Building the Kantorovich potential of five dipoles on 9 sites of a honeycomb lattice

A finite lattice model has five dipoles, at most one per site. Along two unit vectors at 60°, the sites are A (4,0), B (1,1), C (2,1), D (4,1), E (2,2), F (3,2), G (0,3), H (1,3), J (3,3):

       A
  B C   D
     E F
  G H   J

The dipolar pair energy 216/r³ is rounded to w = 216, 42, 27, 12, 8, 5, 5 at squared distances r² = 1, 3, 4, 7, 9, 12, 13. The mean occupations are ρ = A 0.4, B 0.4, C 0.8, D 0.4, E 0.8, F 0.8, G 0.2, H 0.8, J 0.4. A plan is a mixture of configurations (lists of occupied sites) with these means, and V is the least mean repulsion of any plan. No quantum state with these occupations has less.

The pair energies are
   B   C   D   E   F  G   H   J
A 12  42 216  27  42  5   8  12
B    216   8  42  12 42  27   5
C         27 216  42 27  42  12
D             42 216  5  12  42
E                216 42 216  42
F                    12  42 216
G                       216   8
H                            27

Given any potential u on the sites, call a configuration's repulsion minus its sum of u its net energy. If c is the lowest of the 126 net energies, averaging gives V ≥ c + Σ u_i ρ_i. Start from the Hartree potential Σ_{j≠i} w_ij ρ_j, rounded: u = A 192, B 256, C 364, D 345, E 588, F 437, G 262, H 313, J 263. The lowest is BDEGJ, with c = 278 − 256 − 345 − 588 − 262 − 263 = −1436, so V ≥ −1436 + 1836.4 = 400.4.

If every lowest configuration has at most k dipoles in a set S, but ρ(S) > k, raising u on S by δ gains δ(ρ(S) − k), until a fuller configuration ties. Each step scans many sets for an S with a large gain. It lists the configurations that are lowest, then one that ties with them soonest and its present net energy.
1. S = FH has ρ = 1.6 but gets none from BDEGJ. BDEHJ has 1 there, at 463 − 256 − 345 − 588 − 313 − 263 = −1302, so δ = 134. Now u = (192, 256, 364, 345, 588, 571, 262, 447, 263), c = −1436, V ≥ 614.8.
2. S = C has ρ = 0.8 but gets none from BDEGJ, BDEHJ. CDEGJ has 1 there, at 463 − 364 − 345 − 588 − 262 − 263 = −1359, so δ = 77. Now u = (192, 256, 441, 345, 588, 571, 262, 447, 263), c = −1436, V ≥ 676.4.
3. S = CEF has ρ = 2.4 but gets at most 2 from BDEGJ, BDEHJ, CDEGJ. ACEFG has 3 there, at 671 − 192 − 441 − 588 − 571 − 262 = −1383, so δ = 53. Now u = (192, 256, 494, 345, 641, 624, 262, 447, 263), c = −1542, V ≥ 697.6.
4. S = BCEFJ has ρ = 3.2 but gets 3 from ACEFG, CDEGJ. CEFGJ has 4 there, at 833 − 494 − 641 − 624 − 262 − 263 = −1451, so δ = 91. Now u = (192, 347, 585, 345, 732, 715, 262, 447, 354), c = −1815, V ≥ 715.8.
5. S = DEFH has ρ = 2.8 but gets 2 from ACEFG, CDEGJ, CEFGJ. BCDFH has 3 there, at 644 − 347 − 585 − 345 − 715 − 447 = −1795, so δ = 20. Now u = (192, 347, 585, 365, 752, 735, 262, 467, 354), c = −1855, V ≥ 731.8.
6. S = CEH has ρ = 2.4 but gets 2 from ACEFG, BCDFH, CDEGJ, CEFGJ. CDEHJ has 3 there, at 678 − 585 − 365 − 752 − 467 − 354 = −1845, so δ = 10. Now u = (192, 347, 595, 365, 762, 735, 262, 477, 354), c = −1875, V ≥ 735.8.
7. S = EFH has ρ = 2.4 but gets at most 2 from ACEFG, BCDFH, CDEGJ, CDEHJ, CEFGJ. ABEFH has 3 there, at 644 − 192 − 347 − 762 − 735 − 477 = −1869, so δ = 6. Now u = (192, 347, 595, 365, 768, 741, 262, 483, 354), c = −1887, V ≥ 738.2.
8. S = CEFH has ρ = 3.2 but gets 3 from ABEFH, ACEFG, BCDFH, CDEHJ, CEFGJ. ACEFH has 4 there, at 893 − 192 − 595 − 768 − 741 − 483 = −1886, so δ = 1. Now u = (192, 347, 596, 365, 769, 742, 262, 484, 354), c = −1890, V ≥ 738.4.

The lowest configurations can now be mixed into ρ, and such a plan attains the bound:
probability | configuration | repulsion | sum of u
0.2 | ABEFH | 12 + 27 + 42 + 8 + 42 + 12 + 27 + 216 + 216 + 42 = 644 | 2534
0.2 | ACEFH | 42 + 27 + 42 + 8 + 216 + 42 + 42 + 216 + 216 + 42 = 893 | 2783
0.2 | BCDFH | 216 + 8 + 12 + 27 + 27 + 42 + 42 + 216 + 12 + 42 = 644 | 2534
0.2 | CDEHJ | 27 + 216 + 42 + 12 + 42 + 12 + 42 + 216 + 42 + 27 = 678 | 2568
0.2 | CEFGJ | 216 + 42 + 27 + 12 + 216 + 42 + 42 + 12 + 216 + 8 = 833 | 2723
Hence V = 0.2·644 + 0.2·893 + 0.2·644 + 0.2·678 + 0.2·833 = 738.4, which is 179.68 below the mean field, Σ_{i<j} w_ij ρ_i ρ_j = 918.08. Relative to that 179.68, the gap was 188% initially, 35% after step 2, 13% after step 4, 1.4% after step 6 and 0.11% after step 7.

An error in the potential leaves the bound valid, at this price:
change | a lowest configuration | change in c | change in Σ u_i ρ_i | loss
u_C + 5 | ACEFG | −5 | 4 | 1
u_C − 5 | ABEFH | 0 | −4 | 4
u_F + 5 | ABEFH | −5 | 4 | 1
u_F − 5 | CDEHJ | 0 | −4 | 4
u_A + 5 | ABEFH | −5 | 2 | 3
u_A − 5 | BCDFH | 0 | −2 | 2
u_D + 5 | BCDFH | −5 | 2 | 3
u_D − 5 | ABEFH | 0 | −2 | 2